A stack of four layers of electrons and holes

Fermions with the Coulomb interaction fill parallel planes, each with density 1/(πr_s²) and a neutralizing background in that plane, with no tunnelling. In Hartree units, we bound the ground-state energy per particle, ε, for d = 0.8, 3 and 4.

Layer | Height z | Charge | r_s | Flavours | Principal masses
1 | 0 | −1 | 1.5 | 1 | 1
2 | d | −1 | 1.5 | 2 | 1
3 | 3d | −1 | 3 | 2 | 5, 45
4 | 4d | 1 | 2 | 2 | 5, 45

Bounds on ε are rounded outwards (lower ones down, upper ones up). Gaps and the trial's gain come from the printed numbers.

A layer with ν flavours has kinetic energy at least t = 1/(ν m r_s²), and its Fermi sea has the exchange energy −8/(3π√ν r_s), with m the masses' geometric mean and exchange reduced by the ellipse. From above, each layer is independently a sea, a polarized sea or a crystal (a polarized determinant of Gaussians on a triangular lattice). Let x be its share of the particles.

Layer | Share x | t | Exchange | Best state | Kinetic | Potential
1 | 16/45 | 0.4444 | −0.566 | sea | 0.4444 | −0.5659
2 | 16/45 | 0.2222 | −0.400 | sea | 0.2222 | −0.4001
3 | 4/45 | 0.00370 | −0.186 | crystal | 0.0292 | −0.3377
4 | 9/45 | 0.00833 | −0.279 | crystal | 0.0556 | −0.4970
So Σxt = 0.2390 and ε ≤ −0.222.

From below (Onsager, Lieb–Narnhofer), smear each charge of layer i, and its background, over a ball of radius Rᵢ, and let zᵢⱼ be the layers' distances. By Newton's theorem that can only lower repulsion, and leaves attraction alone if Rᵢ + Rⱼ ≤ zᵢⱼ. The smeared energy is positive, once the self-energies 3x/(5R) are added. A sheet's potential is −2πn|z|, so unsmearing the backgrounds costs xᵢ⟨|zᵢⱼ + h − h′| − zᵢⱼ⟩/r_s,j² for each ordered pair of layers, h and h′ being heights in their balls. Within a layer that's 18xR/(35r_s²). For hollow shells 3/5 and 18/35 become 1/2 and 2/3.

d = 0.8 | 1 | 2 | 3 | 4
R | 1.27 | 1.27 | 0.32 | 0.48
R/r_s | 0.85 | 0.85 | 0.11 | 0.24
self-energy | 0.1680 | 0.1680 | 0.1667 | 0.2500
own background | 0.1032 | 0.1032 | 0.0016 | 0.0123
Opposite charges about touch for 3–4 (0.32 + 0.48 ≤ 0.8). The overlap 1–2 (1.27 + 1.27 > 0.8) costs 0.0427. So ε ≥ 0.2390 − 0.7527 − 0.2203 − 0.0427, which certifies −0.777.

d = 3 | 1 | 2 | 3 | 4
R | 1.62 | 1.62 | 1.41 | 1.59
R/r_s | 1.1 | 1.1 | 0.47 | 0.80
self-energy | 0.1317 | 0.1317 | 0.0378 | 0.0755
own background | 0.1317 | 0.1317 | 0.0072 | 0.0409
Opposite charges about touch for 3–4 (1.41 + 1.59 ≤ 3). The overlap 1–2 costs less than 0.0001. So ε ≥ 0.2390 − 0.3767 − 0.3115 − 0.0001, which certifies −0.450.

d = 4 | 1 | 2 | 3 | 4
R | 1.62 | 1.62 | 2.09 | 1.91
R/r_s | 1.1 | 1.1 | 0.70 | 0.96
self-energy | 0.1317 | 0.1317 | 0.0255 | 0.0628
own background | 0.1317 | 0.1317 | 0.0106 | 0.0491
Opposite charges about touch for 3–4 (2.09 + 1.91 ≤ 4). No two layers' balls overlap. So ε ≥ 0.2390 − 0.3517 − 0.3231, which certifies −0.436.

ε ≥ | d = 0.8 | d = 3 | d = 4
equal shells | −1.112 (R = 0.4) | −0.469 (R = 1.41) | −0.469 (R = 1.41)
unequal shells | −0.738 | −0.465 | −0.459
unequal balls | −0.777 | −0.450 | −0.436
best gap/0.461, the trial's gain over Σxt | 112% | 49% | 46%